Rydberg blockade on a 14-site patch of the honeycomb lattice, at detuning Δ = 0.5

14 atoms sit on a triangular grid of spacing 1 (dots are empty):
   .   .   .   1
 2   .   3   4
   5   6   .   .
 .   .   7   8
   9  10   .   .
11   .  12  13
   .   .   .  14
A radius of 2.3 blockades 39 pairs. No such pair may be doubly excited. In units of half the Rabi frequency, H = −Σ σˣᵢ − Δk on the allowed configurations, where k counts excited atoms and Δ = 0.5. Bound the lowest energy E₀.

Bounds, including those on Hψ/ψ, ⟨k⟩ and the cliques' levels, are rounded outwards (lower ones down, upper ones up). Widths come from the printed bounds.

Keeping the blockade only inside the cliques {1,4}, {2,3,5,6}, {7,8,10,12,13}, {9,11}, {14} enlarges the space, which can only lower the energy. Each clique is then a superatom whose drive grows as √size, with lowest level −(0.5 + √(0.25 + 4×5))/2 = −2.5, −(0.5 + √(0.25 + 4×4))/2 > −2.266, −(0.5 + √(0.25 + 4×2))/2 > −1.687 and −(0.5 + √(0.25 + 4×1))/2 > −1.281, so E₀ ≥ −2.5 − 2.266 − 2×1.687 − 1.281 = −9.421.

Off-diagonal elements are ≤ 0, so E₀ ≥ min Hψ/ψ for any ψ > 0 (Barta). The N(k) configurations with k excitations leave at most F(k) atoms free to be excited. Take ψ = 0.69ᵏ. Then Hψ/ψ (last column) is lowest for an excited set that leaves the most free:
k | N | such a set | its free atoms | F | −k/0.69 − 0.5k − 0.69F ≥
0 | 1 | {} | {1…14} | 14 | −9.66
1 | 14 | {1} | {2,5…14} | 11 | −9.54
2 | 52 | {1,2} | {7…14} | 8 | −9.42
3 | 66 | {1,2,14} | {7…11} | 5 | −9.3
4 | 30 | {1,2,8,14} | {9,11} | 2 | −9.18
5 | 4 | {1,2,7,11,14} | {} | 0 | −9.75
So this ψ gives E₀ ≥ −9.75. From above, ψ = 0.7ᵏ weights the rows by N×0.49ᵏ ≈ 1, 6.86, 12.5, 7.76, 1.73, 0.113. The unrounded weights give ⟨k⟩ ≥ 2.090, so E₀ ≤ −(0.5 + 2/0.7)⟨k⟩ ≤ −7.01.

Now let ψ be any function of k. Barta gives E₀ ≥ −9.36 if every ratio r(k) = ψ(k+1)/ψ(k) has F(k)r(k) ≤ 9.36 − 0.5k − k/r(k−1). Rounding each down:
  r(0) = 9.36/14 → 0.6685
  r(1) = (9.36 − 0.5 − 1/0.6685)/11 → 0.6694
  r(2) = (9.36 − 1 − 2/0.6694)/8 → 0.6715
  r(3) = (9.36 − 1.5 − 3/0.6715)/5 → 0.6784
  r(4) = (9.36 − 2 − 4/0.6784)/2 → 0.7318
and finally 9.36 − 2.5 − 5/0.7318 ≈ 0.028 ≥ 0. This is a tridiagonal eigenproblem with squared off-diagonals (k+1)F(k) = 14, 22, 24, 20, 10. Rayleigh's upper bound replaces F(k) by its mean (k+1)N(k+1)/N(k), giving 14, 2²×52/14 ≈ 14.9, 3²×66/52 ≈ 11.4, 4²×30/66 ≈ 7.27, 5²×4/30 ≈ 3.33.

Or each excited atom brings its own factor:
atoms | neighbours | factor | true occupation ≈
1, 14 | 1: {3,4} | 1 | 0.49
2, 11 | 2: {3,5,6} | 0.87 | 0.39
4, 13 | 4: {1,3,6,7,8} | 0.52 | 0.07
5, 9 | 5: {2,3,6,7,9,10} | 0.61 | 0.11
3, 12 | 3: {1,2,4…8} | 0.28 | 0.01
8 | 8: {3,4,6,7,10,12,13} | 0.74 | 0.25
6, 10 | 6: {2,3,4,5,7,8,9,10} | 0.39 | 0.03
7 | 7: {3,4,5,6,8,9,10,12,13} | 0.55 | 0.09
Of the 167 configurations, none is worse than the first of these three:
  {1,2,8,9,14} excited, none free: −2.5 − 2/1 − 1/0.87 − 1/0.74 − 1/0.61 ≥ −8.641
  {1,6,11,13} excited, none free: −2 − 1/1 − 1/0.39 − 1/0.87 − 1/0.52 ≥ −8.637
  {1,6,12} excited, none free: −1.5 − 1/1 − 1/0.39 − 1/0.28 ≥ −8.636
So E₀ ≥ −8.641, against −9.75 with one factor.

Barta's and Rayleigh's bounds, each optimized separately, with parameters counted after symmetry and widths relative to the 5.1265 that driving provably gains below −2.5:
  ψ(k), from the two tridiagonal eigenvalues (5 parameters): [−9.3586, −7.1037], 44%
  a factor per excited atom (8 parameters): [−8.6319, −7.5949], 20%
  × a function of k (12 parameters): [−8.0646, −7.6050], 9.0%
  × a factor per free atom (18 parameters): [−7.7557, −7.6242], 2.6%
  × pair factors at distance 2 in the blockade graph (34 parameters): [−7.6975, −7.6252], 1.4%
  eigenvector (all 167 configurations): [−7.6266, −7.6265]

Eigenvectors also give E₀ ≥ −7.0326 at Δ = 0.25 and −8.2975 at 0.75. By concavity in Δ, the ground state's ⟨k⟩ lies between 4(7.6265 − 7.0326) = 2.3756 and 4(8.2975 − 7.6265) = 2.684.